Bounds on the charge gap of a square pyramid in the extended Hubbard model

The five sites have one orbital each, and the eight bonds are 1–2–3–4–5, 1–4, 1–5, 2–5 and 3–5. The Hamiltonian is H = −t Σ hᵢⱼ + U Σ nᵢ↑nᵢ↓ + V Σ (nᵢ − 1)(nⱼ − 1), where hᵢⱼ = Σσ (c†ᵢσ cⱼσ + h.c.) hops along a bond. Here t = 1, U = 8 and V = 2 on the bonds, so energies are in units of t.

E(N) is the lowest energy of this finite lattice model with N electrons and any spin. We bound Δ = E(6) + E(4) − 2E(5).

Bounds are rounded outwards (lower ones down, upper ones up, after a tiny safety margin that can shift even round values). Differences and percentages come from the printed numbers.

The one-electron levels are −3.236, 0 (twice), 1.236 and 2, so five free electrons leave an open shell, with three in the two orbitals at 0. The interaction alone is least for occupations such as 11110, 11111 and 21111, with 4, 5 and 6 electrons.

energy | N = 4 | N = 5 | N = 6 | second difference
free electrons | −6.472 | −6.472 | −6.472 | 0.000
least interaction energy | 0 | 0 | 8 | 8
best determinant found (upper bounds) | −3.790 | −1.852 | 4.764 | 4.678
numerical eigenvector (upper bounds) | −4.436 | −2.199 | 4.293 | 4.255

The numerical eigenvectors have spins 0, 1/2 and 0. To prove Δ > 0, lower bounds on E(4) and E(6) must add up to more than 2×(−2.199) = −4.398. For each N we minimize ⟨H⟩ over moments for which ⟨A†B⟩ is a positive semidefinite matrix and ⟨A†(Σnᵢ − N)⟩ = 0, averaging over the eight permutations of the sites that preserve H, and verify the dual solution in interval arithmetic. For N = 5 every multiplet has a member with total Sᶻ = ½, so that is fixed too. Rung 0 draws A and B from 1, cᵢσ, nᵢ, nᵢ↑nᵢ↓, cᵢ↑cᵢ↓ and the spins Sᵢ, and each later rung adds a family, all together with adjoints, spin-rotated images and i ↔ j.

rung | added | most moments | seconds | E(4) ≥ | E(5) ≥ | E(6) ≥ | Δ ≥ | Δ ≤
0 | – | 39 | 0.1 | −7.124 | −6.001 | 0.999 | −1.727 | 11.859
1 | nᵢ↓cᵢ↑ on the 5 sites | 53 | 0.1 | −6.134 | −3.735 | 2.336 | 0.600 | 7.327
2 | c†c and cc on all 10 pairs (the D, Q and G conditions) | 120 | 0.2 | −4.679 | −2.445 | 3.700 | 3.419 | 4.747
3 | Sᶻᵢcⱼ↑ + S⁻ᵢcⱼ↓ on the 8 bonds | 161 | 0.3 | −4.588 | −2.343 | 3.769 | 3.579 | 4.543
4 | nᵢcⱼ↑ on the 8 bonds | 223 | 0.6 | −4.480 | −2.316 | 3.915 | 3.833 | 4.489
5 | c†ⱼ↓cᵢ↑cᵢ↓ on the 8 bonds | 296 | 0.7 | −4.472 | −2.289 | 3.960 | 3.886 | 4.435
6 | Sᶻᵢcₖ↑ + S⁻ᵢcₖ↓ on the 2 pairs i, k two bonds apart | 312 | 0.7 | −4.461 | −2.253 | 4.046 | 3.983 | 4.363
7 | the spin-½ parts of c†cc, one factor per site, on the 10 connected triples | 408 | 4.1 | −4.437 | −2.200 | 4.278 | 4.239 | 4.257

Rung 1 is the first to prove Δ > 0. By the last, five electrons are favoured over both 4 and 6 for every chemical potential between −2.199 + 4.437 = 2.238 and 4.278 + 2.199 = 6.477. Rung 3 shows that the determinants' 4.678 is too high. The last brackets on the three energies are 0.001, 0.001 and 0.015 wide, which makes that on Δ 0.018 wide, or 0.42% of the trial states' |Δ|.

Rung 7 gives these bounds when it is told less about the sector.

rung 7 with | E(4) ≥ | E(5) ≥ | E(6) ≥ | Δ ≥ | Δ ≤
no condition on Sᶻ | −4.437 | −2.240 | 4.278 | 4.239 | 4.337
only ⟨Σnᵢ⟩ = N | −4.437 | −2.241 | 4.267 | 4.228 | 4.339

These are some of the last rung's uncertified moments, with the symmetry-averaged trial states' in brackets.

moment | N = 4 | N = 5 | N = 6
⟨n₁⟩ | 0.853 (0.853) | 0.985 (0.985) | 1.223 (1.230)
⟨n₅⟩ | 0.589 (0.589) | 1.058 (1.059) | 1.108 (1.078)
Σ⟨nᵢ↑nᵢ↓⟩ | 0.169 (0.169) | 0.253 (0.253) | 1.155 (1.176)

Around other electron numbers, rung 7 gives:

N | E(N) ≥ | E(N) ≤ | Δ ≥ | trial Δ | Δ ≤
2 | −1.239 | −1.238 | – | – | –
3 | −3.787 | −3.786 | 1.896 | 1.898 | 1.900
4 | −4.437 | −4.436 | 2.885 | 2.887 | 2.889
5 | −2.200 | −2.199 | 4.239 | 4.255 | 4.257
6 | 4.278 | 4.293 | 2.089 | 2.091 | 2.121
7 | 12.875 | 12.876 | 3.647 | 3.663 | 3.665
8 | 25.121 | 25.122 | – | – | –